Necessary and sufficient conditions for the well r e^(−r) + 12e^(−2r) to bind

In the continuum in three dimensions, H = −∇² − g v(r) (ħ = 1, mass ½), with v(r) = r e^(−r) + 12e^(−2r). For angular momenta ℓ = 0, 1, 2, 3, 5, 6 and 8, bound the coupling at which the first bound state appears.

Bounds and their coefficients are rounded outwards (lower bounds down, sufficient couplings up). The table of lower bounds and the errors come from the printed numbers.

With t = ln r and λ = ℓ + ½, a sector binds exactly when some w(t), which stands for √r times the radial function, has ∫(w′² + λ²w²) dt < g∫q w² dt, where q = r²v. Hölder's inequality and the sharp Sobolev inequality on the line then require g^p I(p) ≥ C(2λ)^(2p−1), with I(p) = ∫q^p dt and C = p^p Γ(p)²/((p − 1)^(p−1) Γ(2p)) (Glaser–Martin–Grosse–Thirring). p = 1 is Bargmann's condition.

I(1) = ∫ [r²e^(−r) + 12r e^(−2r)] dr = 2 + 3 = 5, so g ≥ 2λ/5
I(5/4) = ∫ r^(3/2) (r e^(−r) + 12e^(−2r))^(5/4) dr ≈ 5.42778, so g ≥ 0.66629λ^(6/5)
I(3/2) = ∫ r²(r e^(−r) + 12e^(−2r))^(3/2) dr ≈ 6.00654, so g ≥ 0.77285λ^(4/3)
I(2) = ∫ [r⁵e^(−2r) + 24r⁴e^(−3r) + 144r³e^(−4r)] dr = 15/8 + 64/27 + 27/8 = 823/108 ≈ 7.62037, so g ≥ 0.83658λ^(3/2)
I(3) = ∫ [r⁸e^(−3r) + 36r⁷e^(−4r) + 432r⁶e^(−5r) + 1728r⁵e^(−6r)] dr = 4480/2187 + 2835/1024 + 62208/15625 + 40/9 ≈ 13.2428, so g ≥ 0.81617λ^(5/3)
I(4) = ∫ [r¹¹e^(−4r) + 48r¹⁰e^(−5r) + 864r⁹e^(−6r) + 6912r⁸e^(−7r) + 20736r⁷e^(−8r)] dr = 155925/65536 + 6967296/1953125 + 140/27 + 39813120/5764801 + 25515/4096 ≈ 24.2672, so g ≥ 0.77309λ^(7/4)
I(6) = ∫ [r¹⁷e^(−6r) + 72r¹⁶e^(−7r) + 2160r¹⁵e^(−8r) + 34560r¹⁴e^(−9r) + 311040r¹³e^(−10r) + 1492992r¹²e^(−11r) + 2985984r¹¹e^(−12r)] dr ≈ 88.0980, so g ≥ 0.70730λ^(11/6)
p → ∞ is Hardy's bound. q peaks at r ≈ 1.36, where dq/dr = −r²(r − 3)e^(−r) − 24r(r − 1)e^(−2r) vanishes, and q ≤ 2.1078 gives g ≥ 0.47442λ².

The resulting lower bounds on g are:
ℓ | p = 1 | 5/4 | 3/2 | 2 | 3 | 4 | 6 | ∞
0 | 0.200 | 0.290 | 0.3067 | 0.295 | 0.257 | 0.229 | 0.198 | 0.118
1 | 0.600 | 1.08 | 1.32 | 1.536 | 1.6042 | 1.571 | 1.48 | 1.06
2 | 1.00 | 2.00 | 2.62 | 3.30 | 3.758 | 3.8425 | 3.794 | 2.96
3 | 1.40 | 2.99 | 4.10 | 5.47 | 6.58 | 6.92 | 7.0317 | 5.81
5 | 2.20 | 5.15 | 7.50 | 10.7 | 13.9 | 15.27 | 16.10 | 14.3
6 | 2.60 | 6.29 | 9.37 | 13.8 | 18.4 | 20.4 | 21.87 | 20.0
8 | 3.40 | 8.68 | 13.4 | 20.7 | 28.8 | 32.7 | 35.7 | 34.2

As v never rises, the s wave also needs √g ∫√v dr ≥ π/2 (Calogero–Cohn), and ∫√v dr ≈ 4.80339 gives g ≥ 0.106. Martin's s-wave condition is g² ∫v dr ∫r²v dr ≥ 1. Here ∫v dr = 1 + 6 = 7 and ∫r²v dr = 6 + 3 = 9, so g ≥ 0.125.

Any trial w gives a sufficient coupling, the left side's integral over the right's. Calogero's has a kink at r = R, and the Sobolev optimizers are smooth.
ℓ = 0: √min(r/R, R/r) with R = 1.4 gives 1/2.7065, or 0.370. √sech(ln(r/1.4)) gives (3π/8)/3.80967, or 0.30924.
ℓ = 1: min(r/R, R/r)^(3/2) with R = 1.4 gives 3/1.2787, or 2.35. sech²(3 ln(r/1.4)/4) gives (24/5)/2.98169, or 1.6099.
ℓ = 2: min(r/R, R/r)^(5/2) with R = 1.4 gives 5/0.81114, or 6.17. sech³(5 ln(r/1.4)/6) gives (64/7)/2.37429, or 3.8508.
ℓ = 3: min(r/R, R/r)^(7/2) with R = 1.4 gives 7/0.58975, or 11.87. sech⁵(7 ln(r/1.4)/10) gives (512/33)/2.203703, or 7.0405.
ℓ = 5: min(r/R, R/r)^(11/2) with R = 1.4 gives 11/0.37976, or 29.0. sech⁸(11 ln(r/1.4)/16) gives (32768/1105)/1.82233, or 16.2728.
ℓ = 6: min(r/R, R/r)^(13/2) with R = 1.4 gives 13/0.32211, or 40.4. sech⁸(13 ln(r/1.4)/16) gives (32768/935)/1.57012, or 22.321.
ℓ = 8: min(r/R, R/r)^(17/2) with R = 1.3 gives 17/0.24668, or 69.0. sech⁸(17 ln(r/1.4)/16) gives (32768/715)/1.22465, or 37.43.

A validated node count gives the true thresholds, and relative errors are measured from the middle of its interval. The table has them for the better upper bound and for the best finite p above. Its last columns share out the latter's loss, unless that is negligible, between the two inequalities, in the true state (uncertified).
ℓ | between | upper bound's error | p | its error | Hölder's share | Sobolev's
0 | 0.308541 and 0.308542 | 0.23% | 3/2 | 0.60% | 78% | 22%
1 | 1.60846 and 1.60847 | 0.089% | 3 | 0.27% | 79% | 21%
2 | 3.84808 and 3.84809 | 0.071% | 4 | 0.15% | 71% | 29%
3 | 7.03696 and 7.03697 | 0.050% | 6 | 0.075% | 67% | 33%
5 | 16.26772 and 16.26773 | 0.031% | 6 | 1.0% | 52% | 48%
6 | 22.3091 and 22.3092 | 0.053% | 6 | 2.0% | 52% | 48%
8 | 37.242 and 37.243 | 0.50% | 6 | 4.1% | 52% | 48%